Temple and Schur bounds for V₄ as a butterfly

Sites 1, 2 are V³⁺ (s = 1); sites 3, 4 are V⁴⁺ (s = 1/2). H = Σ J Sᵢ·Sⱼ over 5 bonds (model values, cm⁻¹):
J = 60 on 1–4, 2–3, 2–4
J = 50 on 1–3
J = 10 on 1–2
Bound E(S), the lowest energy of total spin S, and find the ground state's spin.

Bounds are rounded outwards (lower ones down, upper ones up), and the squared elements w and the terms of Schur's sum are rounded up. Errors and differences come from the printed numbers.

With S(…) summing spins, H is H₀ = 10 S₁·S₂ + 60 S(1,2)·S(3,4) plus V = −10 S₁·S₃. If S(1,2) and S(3,4) have spins a and b, H₀ has Kambe's levels ε = −25 a(a+1) − 30 b(b+1) + 30 S(S+1) − 20. Also −10 S₁·S₃ ≥ −10×1×(1/2) = −5.

By Weyl, a sector's nth level is at least its nth ε − 5; ρ is this bound for n = 2. Its first Kambe state has ⟨H⟩ = η ≥ E, where each bond of V adds J × projection factors × the dot product of the groups it joins. V's squared elements w to other states follow from 6j symbols, and only nonzero ones are listed. Temple gives E ≥ η − Σw/(ρ − η) if η < ρ. The Schur complement gives E ≥ L if L < ρ and Σ w/(ε − 5 − L) ≤ η − L.

S = 1, 4 multiplets: (a, b) = (2, 1) at ε = −170, (1, 1) at −70, (0, 1) at −20, (1, 0) at −10.
  η = −170 − 10×(1/2)×(1/2)×(−3) = −162.5, and ρ = −75.
  To (1, 1) at −70: w = 10²×5/48 < 10.417
  To (1, 0) at −10: w = 10²×5/24 < 20.834
  Temple: E ≥ −162.5 − 31.251/87.5 ≥ −162.858.
  Schur: L = −162.7597 works, as 10.417/87.7597 + 20.834/147.7597 ≤ 0.1187 + 0.141 = 0.2597 ≤ 0.2597.

S = 0, 2 multiplets: (a, b) = (1, 1) at ε = −130, (0, 0) at −20.
  η = −130 − 10×(1/2)×(1/2)×(−2) = −125, and ρ = −25.
  To (0, 0) at −20: w = 10²×1/2 = 50
  Temple: E ≥ −125 − 50/100 ≥ −125.500.
  Schur: L = −125.498 works, as 50/100.498 ≤ 0.4976 ≤ 0.498.

Diagonalization certifies −162.7532 ≤ E(1) ≤ −162.7531. Errors from that upper end, relative to η − E ≈ −162.5 + 162.7531 = 0.2531, with Schur and Ritz keeping the lowest Kambe states exactly:
  Weyl: ≥ −175 (4839%)
  Temple: ≥ −162.858 (41%)
  1 state: ≥ −162.7597 (2.6%), ≤ −162.5 (100%)
  2 states: ≥ −162.7583 (2.1%), ≤ −162.609 (57%)
  3 states: ≥ −162.7581 (2.0%), ≤ −162.609 (57%)

For other spins Weyl gives E(2) ≥ −55 from (2, 1), E(3) ≥ 125 from (2, 1). So S = 1 is lowest, by between −125.498 + 162.7531 = 37.2551 and −125 + 162.7532 = 37.7532 cm⁻¹.